Ising model on the breathing square lattice, with J₁, J₂, J₃ and h

The infinite breathing square lattice has sites (0,0), (3,0), (0,3), (3,3), repeated with periods (7,0) and (0,7), with metric R² = x² + y². Each site has a spin σ = ±1, and H = Σ J σᵢσⱼ − Σ h σᵢ, counting each pair once, with couplings labelled by symmetry class.

class | R² | example | pairs per site
1 | 9 | (0,0) to (3,0) | 1
2 | 16 | (−4,0) to (0,0) | 1
3 | 18 | (0,0) to (3,3) | 1/2

Bound the ground-state energy per site, E₀, for (J₁, J₂, J₃, h) = (3, −1, 2, 6), (3, 1, 1, 8), (3, −1, 1, 2) and (−3, −2, 2, 1).

With spatial averages M = ⟨σ⟩ and C = ⟨σᵢσⱼ⟩, the energy per site is E = J₁C₁ + J₂C₂ + (1/2)J₃C₃ − hM. An inequality that holds in every state of a small cluster can be averaged over all the cluster's symmetry images. That makes it a linear constraint on these moments in any configuration, periodic or not. Below, a, b, c, … are the values on a cluster's sites, in order, and brackets give the classes of their pairs. Each step adds a constraint that the last optimum violates, and minimizes E again. The steps were picked from a wider search, with the final certificate known.

For (3, −1, 2, 6), E = −6M + 3C₁ − C₂ + C₃. Term by term, E ≥ −11 at the moments (M, C₁, C₂, C₃) = (1, −1, 1, −1).
On the pair a (0,0), b (3,0) [in class 1], L₁ = ⟨(1−a)(1−b)⟩ = 1 − 2M + C₁ ≥ 0. It was −2 at the last optimum; now linear programming gives E ≥ −5 at (1, 1, 1, −1).
On (0,0), (3,3) [in class 3], L₂ = ⟨(1−a)(1−b)⟩ = 1 − 2M + C₃ ≥ 0. It was −2, but (0, −1, 1, −1) still reaches −5.
On the right triangle a (0,0), b (3,0), c (0,3) [ab, ac in class 1; bc in 3], ⟨(a+b+c)²⟩ = 3 + 4C₁ + 2C₃ ≥ 1, as the sum is odd, so L₃ = 1 + 2C₁ + C₃ ≥ 0. It was −2; now E ≥ −13/3 at (1/3, −1/3, 1, −1/3).
On the square a (0,0), b (3,0), c (0,3), d (3,3) [ab, ac, bd, cd in 1; ad, bc in 3], ⟨(a+b+c+d−1)²⟩ = 5 − 8M + 8C₁ + 4C₃ ≥ 1, so L₄ = 1 − 2M + 2C₁ + C₃ ≥ 0. It was −2/3; now E ≥ −4 at (1/2, 0, 1, 0).
The certificate is E + 4 = 2L₁ + (1/2)L₂ + (1/2)L₄ + (1 − C₂), in which no term is negative. From above, a search of periodic cells suggests σ = −1 only at (−4,−4), (0,−4), (−4,0), (0,0), with periods (14,0), (0,14) (16-site cell). Per cell 8 of 16, 0 of 16 and 4 of 8 pairs are antiparallel, which matches the optimum, so E₀ = −4.
Relative to the ordering energy (a uniformly random configuration’s energy minus this one’s), 4, the gap went 175%, 25%, 25%, 8.3%, 0, and dropping one constraint reopens it to 50% (L₁), 25% (L₂) or 8.3% (L₄). For general couplings the multipliers are (h − J₃)/2 on L₁, (J₃ + h − 2J₁)/4 on L₂, (2J₁ + J₃ − h)/4 on L₄ and −J₂ on (1 − C₂). Varying h alone, the proof holds for 4 ≤ h ≤ 8. Below 4 the structure is beaten by σ = −1 only where x + y ≡ 0 mod 2 (8-site cell), with moments (0, −1, 1, 1). Above 8 it is beaten by σ = +1 everywhere, with moments (1, 1, 1, 1).

For (3, 1, 1, 8), E = −8M + 3C₁ + C₂ + (1/2)C₃. With L₁ to L₄, E ≥ −11/2 at (1, 1, −1, 1).
On (−4,0), (0,0) [in class 2], L₅ = ⟨(1−a)(1−b)⟩ = 1 − 2M + C₂ ≥ 0. It was −2; now E ≥ −4 at (1/2, 0, 0, 0).
The certificate is E + 4 = (5/2)L₁ + (1/4)L₂ + (1/4)L₄ + L₅. Take σ = −1 only where x + y ≡ 6 mod 7 (4-site cell). Per cell 2 of 4, 2 of 4 and 1 of 2 pairs are antiparallel, which matches the optimum, so E₀ = −4.
Relative to the ordering energy, 4, the gap went 38%, 0, and dropping one constraint reopens it to 63% (L₁), 13% (L₂), 4.2% (L₄) or 38% (L₅). As C₂ = −L₁ − (1/2)L₂ + (1/2)L₄ + L₅, any configuration within ε of E₀ has −2ε ≤ C₂ ≤ 2ε.

For (3, −1, 1, 2), E = −2M + 3C₁ − C₂ + (1/2)C₃. With L₁ to L₅, E ≥ −7/2 at (0, −1, 1, 1).
The certificate is E + 7/2 = L₄ + (1 + C₁) + (1 − C₂) + (1/2)(1 − C₃). Take σ = −1 only where x + y ≡ 0 mod 2 (8-site cell). Per cell 8 of 8, 0 of 8 and 0 of 4 pairs are antiparallel, which matches the optimum, so E₀ = −7/2.
The simpler choice of σ = −1 only where x + y ≡ 0, 6 mod 7 (4-site cell) has moments (0, −1, −1, 1), so the certificate's nonzero term is 1 − C₂ = 2, and it lies 2 above the lower bound.

For (−3, −2, 2, 1), E = −M − 3C₁ − 2C₂ + C₃. With L₁ to L₅, E ≥ −6 at (0, 1, 1, −1).
On the sites of L₃, (b+c−a)² ≥ 1 gives L₆ = 1 − 2C₁ + C₃ ≥ 0. It was −2; now E ≥ −5 at (1, 1, 1, 1).
The certificate is E + 5 = (1/2)L₂ + (1/2)L₆ + 2(1 − C₁) + 2(1 − C₂). Take σ = +1 everywhere. Per cell 0 of 4, 0 of 4 and 0 of 2 pairs are antiparallel, which matches the optimum, so E₀ = −5.
Relative to the ordering energy, 5, the gap went 20%, 0, and dropping one constraint reopens it to 20% (L₆). Dropping just L₂ costs nothing. As M = 1 − (1/2)L₂ + (1/2)L₆ − (1 − C₁), and M ≤ 1 always, any configuration within ε of E₀ has 1 − ε ≤ M ≤ 1.

The searches whose results were kept took 0.2 s.